The vertical singlet–triplet gap of 2,2′-bithiophene, by partitioning

2,2′-Bithiophene, C₈H₆S₂, has the SMILES c1csc(-c2cccs2)c1, whose order numbers its heavy atoms. It is held planar, with these (y, z) in Å and their images under (y, z) → (−y, −z): C1 (0.79, 2.93), C2 (−0.57, 3.13), S3 (−1.41, 1.66), C4 (0.02, 0.72), C6 (−1.13, −1.55). Hydrogens lie on the outer bisectors, with C–H = 1.09 Å. Ĥ is the Coulomb Hamiltonian of 8 of its 12 valence π electrons (78 electrons in all are frozen) in 8 orbitals: π₃² π₄² π₅² π₆² of Hartree–Fock (RHF) in 6-31G, and the 4 virtual π combinations closest to the STO-3G space. Its rounded integrals define a finite-basis problem, not the continuum one. Energies are in mEh, with totals counted from E(RHF) = −1101.212 Eh. The Fock levels are π₃ −384 (20% each on C2 and C8), π₄ −358 (26% each on S3 and S9), π₅ −350 (26% each on S3 and S9), π₆ −281 (18% each on C2 and C8), π₇ 145, π₈ 255 (18% each on C2 and C8), π₉ 324 (22% each on C1 and C7) and π₁₀ 384 (20% each on C4 and C5). Percentages are uncertified weights of orbitals on atoms and, below, of vectors in excitations i → a of the RHF determinant (only the largest are listed). The active orbitals are then relaxed to minimize the mean energy of the two states below (CASSCF), and keep their names.

Bound G = E(triplet) − E(singlet) between the lowest states of each spin in these orbitals (labels in C₂h), from growing sets of perturbatively selected configurations. Bounds are rounded outwards. Widths are taken from the printed bounds; other table entries, intermediate steps and diagnostics use unrounded values.

As an exception, the bounds on G come from the printed bounds on the two energies. The Ritz bound U is rounded up.

Each set starts from the heaviest configuration in its spin's lowest state, as found by an untimed diagonalization. The kept configurations give a Ritz bound U, with residual r. Replacing Ĥ's block among the others by anything smaller gives a lower bound, as a small Schur complement. Two choices are a flat floor q, and a scaled diagonal U + κ(D − U), with D each configuration's mean energy. The best q and κ are found from that whole block, and proved by Cholesky factorizations. For small r, the scaled bound is usually about U − e₂/κ, where e₂ = Σr²/(D − U) is the second-order correction.

The singlet (900 ¹Ag states) starts from RHF's occupations. Its largest second-order terms are 6.98 (π₃ π₆ → π₇ π₈), 5.13 (π₆² → π₇²) and 3.73 (π₄ π₆ → π₇ π₉). With a residual norm of 212.51 and q = 155, the flat bound is 78.05 − √(76.95² + 212.51²) ≈ −148.0.
kept | ms | U | ‖r‖ | q | flat bound | e₂ | κ | scaled bound | state that limits κ
1 | 220 | 1.1 | 213 | 155 | −148.0 | 63.6 | 0.31 | −126.9 | 29% π₆² → π₇²
5 | 220 | −16.3 | 194 | 174 | −138.6 | 47.6 | 0.39 | −110.7 | 25% π₅ → π₇
20 | 260 | −36.8 | 154 | 185 | −119.0 | 26.7 | 0.43 | −92.5 | 20% π₅ → π₇
68 | 260 | −61.3 | 72.8 | 223 | −84.8 | 3.89 | 0.48 | −70.5 | 3.8% π₅² π₆² → π₇² π₉²
175 | 310 | −63.9 | 49.5 | 239 | −127.3 | 1.67 | 0.57 | −67.2 | 6.2% π₅ π₆² → π₇² π₉
405 | 500 | −65.36 | 22.7 | 306 | −67.45 | 0.318 | 0.66 | −65.89 | 8.1% π₅² π₆ → π₇² π₈
With 175 kept, the scaled bound is 1.5 under the uncertified −65.708, and the flat one 62. Plain U − e₂ is no bound: with 1 kept it gives −62.5, above that −65.708.

The triplet (1184 ³Bu states) starts from π₆ → π₇. Left outside is a state that is 58% π₄ → π₇, too low for a useful κ. With a residual norm of 194.89 and q = 129, the flat bound is 129.21 − √(0.21² + 194.89²) ≈ −65.7.
kept | ms | U | ‖r‖ | q | flat bound | e₂ | κ | scaled bound | state that limits κ
1 | 260 | 129.5 | 195 | 129 | −65.7 | – | – | – | 58% π₄ → π₇
6 | 540 | 101.6 | 180 | 211 | −33.7 | 47.4 | 0.29 | −4.7 | 26% π₅ → π₈
25 | 550 | 82.2 | 157 | 247 | −18.5 | 29.8 | 0.40 | 16.0 | 17% π₅ π₆ → π₇²
81 | 600 | 68.1 | 131 | 266 | −19.3 | 19.2 | 0.47 | 24.6 | 3.0% π₄ π₆ → π₈ π₉
222 | 600 | 51.3 | 68.0 | 398 | 33.6 | 3.87 | 0.50 | 42.1 | 3.7% π₄ π₅ π₆² → π₇ π₈ π₉ π₁₀
541 | 1000 | 47.8 | 36.2 | 513 | 44.4 | 0.913 | 0.62 | 46.1 | 3.7% π₃ π₅² π₆ → π₇ π₈ π₉ π₁₀
With 222 kept, the scaled bound is 4.7 under the uncertified 46.751, and the flat one 13. Plain U − e₂ is no bound: with 6 kept it gives 54.2, above that 46.751. Ignoring the signs outside the kept 222, as Gershgorin's discs do, would cut κ from 0.50 to −0.83.

Factorizations show that no other symmetry of either spin in this space falls below its bound. Row by row, with the better lower bound, G lies in [−66.8, 256.4], [11.6, 212.3], [52.8, 174.7], [85.9, 138.6], [106.0, 118.5] and [111.46, 113.69]. The last is [3.032, 3.094] eV, with a width of 2.0% of the uncertified |G| = 112.5 mEh. In this space the singlet is lower, as row 2 is the first to show.